Two-mode Dicke model of 20 + 2 qubits with a diamagnetic term

Qubits with Pauli matrices X, Y, Z form groups of N = 20 and 2, and Σₛ sums over group s. They couple to two untruncated modes through q = a + a†, q′ = b + b† and yₛ = ΣₛXᵢ/√Nₛ. In units of a's quantum,
H = a†a + 2.25b†b + 0.75Σ₁Zᵢ + 2Σ₂Zᵢ + 0.25q² + 0.25qy₁ + 0.3qy₂ + 0.6q′y₂.
Enclose the ground energy E over all spin sectors, and ⟨q²⟩.

Bounds and percentage ranges are rounded outwards (lower ends down, upper ends up), and product states' energies are rounded up. Gaps and percentage errors come from the printed numbers.

With |A|² = A†A, a†a = |a − a†|²/4 + q²/4 − 1/2, so the commuting coordinates x = (q, q′, y₁, y₂) have the potential xᵀKx/4, with K = [2, 0, 0.5, 0.6; 0, 2.25, 0, 1.2; 0.5, 0, 0, 0; 0.6, 1.2, 0, 0]. The qubits' splittings are Δ = 1.5, 4. If each group were an oscillator (Holstein–Primakoff), the squared frequencies would be the eigenvalues of diag(1, 2.25, 1.5, 4)(K + diag(0, 0, 1.5, 4)), so z⁴ − 25.3125z³ + 160.240625z² − 365.5228125z + 264.2625 = 0 and z ≈ 1.42, 2.68, 4.05, 17.2. The unrounded roots estimate E as (Σ√z − 8.75)/2 − 19 ≈ −18.88330. A product state with ⟨X⟩ = 0, 0, and each mode in its best Gaussian state, gives E ≤ −18.79289. Ritz's method on 19488 permutation-symmetric states about it gives E ≤ −18.88150, a gain of C ≈ 0.0886.

From below, subtract |A|²/4 for one operator A on each mode and each qubit, as if the ground state were a Gaussian in x.
For a: A = (a − a†) + 1.378q − 0.025q′ + 0.176y₁ + 0.115y₂. Its commutator leaves (1.378 − 1)/2 = 0.189.
For b: A = 1.5(b − b†) − 0.037q + 1.448q′ + 0.003y₁ + 0.296y₂. Its commutator leaves (2.172 − 2.25)/2 = −0.039.
For a qubit of group 1: A = −icY + 1.226(X − y₁/√20) + (0.215q + 0.002q′ + 1.212y₁ − 0.005y₂)/√20. Its own X has the weight 1.226 + (1.212 − 1.226)/20 = 1.2253, so c = 1.5/1.2253 ≈ 1.22419 makes the commutator supply 0.75Z. In the sum over the group, Σ(X − y/√N)² = N − y² and its cross terms cancel, so the group costs 20(c² + 1.226²)/4 ≤ 15.00859.
For a qubit of group 2: A = −icY + 2.027(X − y₂/√2) + (0.226q + 0.387q′ − 0.008y₁ + 2y₂)/√2. Its own X has the weight 2.027 + (2 − 2.027)/2 = 2.0135, so c = 4/2.0135 ≈ 1.98659, and the cost is 2(c² + 2.027²)/4 ≤ 4.02764.
Let W's rows be the linear forms in x that end each A. What is left of K is
K + diag(0, 0, 1.226², 2.027²) − WᵀW = [0.002446, 0.000134, −0.001189, 0.001557; 0.000134, 0.002898, 0.000728, 0.000277; −0.001189, 0.000728, 0.003083, 0.000932; 0.001557, 0.000277, 0.000932, 0.007863].
That is positive semidefinite, with the nonzero pivots 0.0024, 0.0029, 0.0023, 0.0057, so E ≥ 0.189 − 0.039 − 15.00859 − 4.02764 = −18.88623.

With more digits, and with parts of W left out:
restriction | lower bound | gap/C | time
no x in the modes' A (adiabatic) | −20.626 | 20 | 10 ms
W diagonal | −19.988 | 12 | 10 ms
no q or q′ in the qubits' A | −19.037 | 1.8 | 10 ms
no y in the modes' A | −18.934 | 0.59 | 10 ms
no restriction | −18.88217 | 0.0076 | 10 ms
The oscillator estimate is too low by 1.2% to 2.1% of C.

Re-optimized squares give H + 0.05q² ≥ −18.84566 and H − 0.05q² ≥ −18.92084. Subtracting E ≤ −18.8815 and dividing shows 0.7168 ≤ ⟨q²⟩ ≤ 0.7868 in the ground state, where a's vacuum has 1.

With one thing changed, and C taken afresh in each row:
change | product state's energy (⟨X⟩ = 0) | oscillator estimate | E | gap/C
mode–qubit couplings × 0.25 | −18.7928932 | −18.7981961 | [−18.7981932, −18.7981905] | 5.1e-4
× 0.5 | −18.792893 | −18.814357 | [−18.814299, −18.814263] | 0.0017
× 0.75 | −18.79289 | −18.84219 | [−18.84188, −18.84168] | 0.0041
× 1.5 | −18.7928 | −19.0196 | [−19.0110, −19.0062] | 0.022
× 2 | −18.792 | −19.332 | [−19.249, −19.220] | 0.068
each N × 4 | −75.79289 | −75.88330 | [−75.88301, −75.88282] | 0.0021
each N × 20 | −379.792893 | −379.883297 | [−379.883243, −379.883200] | 4.8e-4